A donor in a square quantum well in a strong magnetic field

A unit charge sits at the origin, and the electron is kept to 0 < z < 2 by hard walls, with no image forces. In effective atomic units the nonrelativistic electron has H = ½(p + A)² − 25 − 1/r, with A = 25(−y, x, 0), so B = 50, and the lowest Landau level is at 0. In the 3D continuum, enclose E, the lowest level with L_z = 0.

Bounds, including those on constants and percentages, are rounded outwards (lower ones down, upper ones up), as are the least and greatest depths. Gaps and percentages come from the printed numbers.

Since 1/r ≤ 1/z, one-dimensional hydrogen gives E ≥ −1/2. Binding is measured from the empty well's lowest level, (1/8)π² ≈ 1.23370.

The Landau level n costs 50n. Let Vₙ(z) be the attraction's element between levels 0 and n. A unit charge at the origin has V₀ = 5·g, with ζ = 5·|z| and g = √π exp(ζ²) erfc ζ. That peaks at √(25π) ≤ 8.87, where (Vₙ/V₀)² = 1/4, 9/64 and 25/256 for n = 1, 2, 3, and falls as 1/|z| − 0.02/|z|³. On n ≥ 1, a computed matrix norm gives 1/r ≤ 1.61n√B, so the attraction and E use at most 1.61/√50 + 1.2338/50 ≤ 0.26 of those levels' cost. Completing the square on them puts E between the lowest levels of the 1D wells V₀ and
  W = V₀ + Y/0.74,  Y = Σ Vₙχₙ over all n ≥ 1.
Freezing z gives χₙ = Vₙ/(50n), and Schur's test allows the smoothed χₙ = (50n + ½p_z²)⁻¹Vₙ, taken on the whole line. The table's Y is summed from unrounded Vₙ.
z | axial attraction | V₀ | V₁ | V₂ | frozen Y | smoothed Y
0 | ∞ | 8.86 | 4.43 | 3.3 | 0.69 | 0.35
0.05 | 20.0 | 6.83 | 2.59 | 1.6 | 0.18 | 0.14
0.1 | 10.0 | 5.46 | 1.59 | 0.83 | 0.060 | 0.064
0.2 | 5.00 | 3.79 | 0.684 | 0.25 | 0.010 | 0.014
0.4 | 2.50 | 2.26 | 0.185 | 0.036 | 7.0e-4 | 0.0011
1 | 1.00 | 0.981 | 0.0179 | 9.2e-4 | 6.4e-6 | 7.4e-6

The nodes of u″ = −q²u, q² = 2(depth + ε), count the levels below ε. Take ε = −0.13 with the frozen W's greatest depth in each step, and ε = 0.11 with V₀'s least. Start from u(0) = 0, and carry q and u′/u unrounded.
z | greatest | q | final u′/u | least | q | final u′/u
0 to 0.14 | 9.8 | 4.40 | 6.22 | 4.65 | 3.09 | 6.69
0.14 to 0.22 | 4.71 | 3.03 | 3.63 | 3.55 | 2.71 | 3.95
0.22 to 0.29 | 3.58 | 2.63 | 2.50 | 2.92 | 2.46 | 2.75
0.29 to 0.36 | 2.94 | 2.37 | 1.79 | 2.46 | 2.27 | 2.00
0.36 to 0.43 | 2.48 | 2.17 | 1.29 | 2.12 | 2.11 | 1.48
0.43 to 0.5 | 2.14 | 2.00 | 0.924 | 1.86 | 1.98 | 1.09
0.5 to 0.58 | 1.88 | 1.87 | 0.598 | 1.63 | 1.87 | 0.742
0.58 to 0.66 | 1.64 | 1.74 | 0.338 | 1.44 | 1.76 | 0.464
0.66 to 0.75 | 1.46 | 1.63 | 0.0942 | 1.28 | 1.67 | 0.204
0.75 to 0.84 | 1.3 | 1.53 | −0.117 | 1.15 | 1.59 | −0.0243
0.84 to 0.95 | 1.16 | 1.44 | −0.350 | 1.02 | 1.50 | −0.276
0.95 to 1.08 | 1.04 | 1.35 | −0.617 | 0.91 | 1.43 | −0.565
1.08 to 1.2 | 0.913 | 1.25 | −0.872 | 0.821 | 1.36 | −0.848
1.2 to 1.4 | 0.825 | 1.18 | −1.40 | 0.705 | 1.28 | −1.43
1.4 to 2 | 0.708 | 1.08 | −129 | 0.497 | 1.10 | 251 (after a node)
With 0 and 1 nodes, −0.13 ≤ E ≤ 0.11.

With fine steps, and χ₁ to χ_N smoothed and used in the trial f(z)(|0⟩ + Σχₙ|n⟩):
N | lower | upper | gap/binding | seconds
0 | 0.0035 | 0.0047 | 0.098% | 0.09
1 | 0.0033 | 0.0045 | 0.098% | 0.1
Relative gaps use the electron's binding energy at the best upper bound, 1.2292. The adiabatic approximation, which keeps V₀ alone, has its level between 0.0045 and 0.0047. So the fine steps account for a gap of at most 0.017%, and that approximation misses at most 0.098% of the binding. The binding energy is overstated 1.41 times by 1/r ≤ 1/z.

The adiabatic state has ⟨V₀⟩ ≈ 1.32, ⟨z⟩ ≈ 0.89 and √⟨z²⟩ ≈ 0.965 (uncertified), and rms distance from the axis √(2/50) ≈ 0.200.

Varying the lower wall's z at fixed width:
lower wall's z | lower | upper
0 | 0.0033 | 0.0045
−0.25 | −0.963 | −0.950
−0.5 | −2.149 | −2.126
−0.75 | −2.675 | −2.651
−1 | −2.805 | −2.780